Order of two Bloch levels at Γ in a body-centred orthorhombic lattice with space group Iba2

A particle in the infinite continuum has H = −∇² + V, with

V = −1.5 C₁ − C₂ − 0.8 C₃
C₁ = cos x cos y
C₂ = sin 2x sin y cos z
C₃ = sin 2z

The coordinates are the phases bᵢ·r of the conventional cell's reciprocal basis, so ∇² = ∂x² + 1.5∂y² + 2∂z², with energies in units of ħ²b₁²/2m. Reciprocal vectors G = (h, j, l) have integer entries with h + j + l even, and |G|² = h² + 1.5j² + 2l².

At Bloch vector k = (0, 0, 0), sector A is even under (x, y, z) → (x, −y, z + π), and odd under (−x, y, z + π). Sector B is odd under (−x, y, z + π) and (x, −y, z + π). Bound their lowest levels, E_A and E_B, and Δ = E_B − E_A.

Bounds are rounded outwards (lower ones down, upper ones up), and each term in a sum's upper bound is rounded up. Percentages and bounds on Δ come from the printed numbers.

Term by term V ≥ −(1.5×1 + 1×1 + 0.8×1) = −3.3, and subdividing the cell proves V ≥ v = −2.31.

Sector A has symmetrized waves of kinetic energy 2.5, 3.5, 3.5, …, of which six are needed.

function | kinetic energy t | mean square
f₁ = sin x cos y | 2.5 | 1/4
f₂ = sin 2x | 4 | 1/2
f₃ = cos x sin 2y cos z | 9 | 1/8
f₄ = sin 2x cos 2y | 10 | 1/4
f₅ = sin x cos y sin 2z | 10.5 | 1/8
f₆ = cos 3x sin 2y cos z | 17 | 1/8

C₁f₁ = (1/4) f₂ + (1/4) f₄
C₂f₁ = (1/4) f₃ − (1/4) f₆
C₃f₁ = f₅
Vf₁ = −0.375 f₂ − 0.25 f₃ − 0.375 f₄ − 0.8 f₅ + 0.25 f₆

So f₁ has energy θ = 2.5, and squared couplings (after normalization) w₂ = 0.375²×2 = 0.28125, w₃ = 0.25²/2 = 0.03125, w₄ = 0.375² = 0.140625, w₅ = 0.8²/2 = 0.32 and w₆ = 0.25²/2 = 0.03125. W = V − v is nonnegative with mean 2.31 in f₁, so Cauchy–Schwarz gives W ≥ |Wf₁⟩⟨Wf₁|/⟨f₁, Wf₁⟩ (Aronszajn). This rank-one term lifts the lowest level of −∇² + v from 0.19 to at least E, for any E between that and the next level, 1.19, at which Σ w/(t + v − E) ≤ 2.31²/(E − 0.19) − 2.31. At E = 1.18 the left side is 0.28125/0.51 + 0.03125/5.51 + 0.140625/6.51 + 0.32/7.01 + 0.03125/13.51 ≤ 0.552 + 0.006 + 0.022 + 0.046 + 0.003 = 0.629 and the right is at least 3.08, so E_A ≥ 1.18. V averages 0 in f₂, so f₁ + u f₂ has energy (2.5 − 1.5 u + 8 u²)/(1 + 2 u²), and u = 0.22 gives E_A ≤ 2.34.

Sector B starts at t = 2.5, 3, 3, …, of which seven are needed.

function | t | mean square
g₁ = sin x sin y | 2.5 | 1/4
g₂ = cos x cos z | 3 | 1/4
g₃ = cos x cos 2y cos z | 9 | 1/8
g₄ = sin 2x sin 2y | 10 | 1/4
g₅ = sin x sin y sin 2z | 10.5 | 1/8
g₆ = cos 3x cos z | 11 | 1/4
g₇ = cos 3x cos 2y cos z | 17 | 1/8

C₁g₁ = (1/4) g₄
C₂g₁ = (1/4) g₂ − (1/4) g₃ − (1/4) g₆ + (1/4) g₇
C₃g₁ = g₅
Vg₁ = −0.25 g₂ + 0.25 g₃ − 0.375 g₄ − 0.8 g₅ + 0.25 g₆ − 0.25 g₇

Here θ = 2.5, and w₂ = 0.25² = 0.0625, w₃ = 0.25²/2 = 0.03125, w₄ = 0.375² = 0.140625, w₅ = 0.8²/2 = 0.32, w₆ = 0.25² = 0.0625 and w₇ = 0.25²/2 = 0.03125. Now W has mean 2.31, and E = 0.68 lies between 0.19 and 0.69. The sum is 0.0625/0.01 + 0.03125/6.01 + 0.140625/7.01 + 0.32/7.51 + 0.0625/8.01 + 0.03125/14.01 ≤ 6.250 + 0.006 + 0.021 + 0.043 + 0.008 + 0.003 = 6.331, against 2.31²/0.49 − 2.31 ≥ 8.58, so E_B ≥ 0.68. V averages 0 in g₂, so g₁ + u g₂ has energy (2.5 − 0.5 u + 3 u²)/(1 + u²), and u = 0.41 gives E_B ≤ 2.40.

So far −1.66 ≤ Δ ≤ 1.22, which leaves the order open. Now let P project on a sector's n functions of least kinetic energy, listed above or not. Ritz's upper bound ignores the rest. Schur's lower bound keeps the couplings to them, but lowers V to −2.31 among them. Aronszajn's lowers W = V + 2.31 ≥ 0 to WP(PWP)⁻¹PW, and also bounds the second level, which Temple's inequality needs.

sector | n | Ritz (upper) | Schur | Aronszajn | Temple | (upper − best lower)/splitting | time
A | 1 | 2.50 | 1.18 | 1.18 | no bound | 422% | 5 ms
A | 3 | 2.50 | 1.36 | 1.51 | −2.41 | 317% | 5 ms
A | 8 | 2.312 | 2.232 | 2.235 | 1.563 | 25% | 5 ms
A | 18 | 2.2542 | 2.2511 | 2.2512 | 2.1989 | 0.96% | 6 ms
A | 40 | 2.251615 | 2.251573 | 2.251573 | 2.249954 | 0.013% | 18 ms
A | 89 | 2.25157615 | 2.25157602 | 2.25157602 | 2.25156879 | 4.2×10⁻⁵% | 58 ms
B | 1 | 2.50 | 0.65 | 0.68 | no bound | 582% | 5 ms
B | 3 | 2.35 | 0.84 | 1.10 | no bound | 400% | 5 ms
B | 7 | 1.980 | 1.926 | 1.930 | 1.020 | 16% | 5 ms
B | 16 | 1.951 | 1.937 | 1.938 | 1.546 | 4.2% | 9 ms
B | 36 | 1.93922 | 1.93905 | 1.93906 | 1.93229 | 0.051% | 12 ms
B | 82 | 1.9390753 | 1.9390720 | 1.9390720 | 1.9387827 | 0.0011% | 40 ms

Hence −0.31250415 ≤ Δ ≤ −0.31250072, and B is lower. Among all the levels at this k (uncertified), E_A is band 4 and E_B is band 2.

First-order perturbation theory gives Δ = 0, missing the splitting. Second order gives 2.5 − 0.28125/1.5 − 0.03125/6.5 − 0.140625/7.5 − 0.32/8 − 0.03125/14.5 ≈ 2.2468 for A, which is provably too low, by about 1.5% of |Δ|. For B it gives 2.5 − 0.0625/0.5 − 0.03125/6.5 − 0.140625/7.5 − 0.32/8 − 0.0625/8.5 − 0.03125/14.5 ≈ 2.3019, which is provably too high, by about 116% of |Δ|.

Against E_B ≈ 1.9391, at n = 7 the Ritz value, 1.9795, is 0.0404 too high and the Schur bound, 1.9268, is 0.0123 too low. The omitted part of the state has mean kinetic energy 11 and mean potential −0.4 (uncertified), where the bound assumes −2.31. Giving every omitted function the least of their kinetic energies, 9, makes the Schur bound 1.8948, which multiplies its error by 3.6. Using the floor −3.3 instead makes the Schur bound 1.9169, which multiplies its error by 1.8.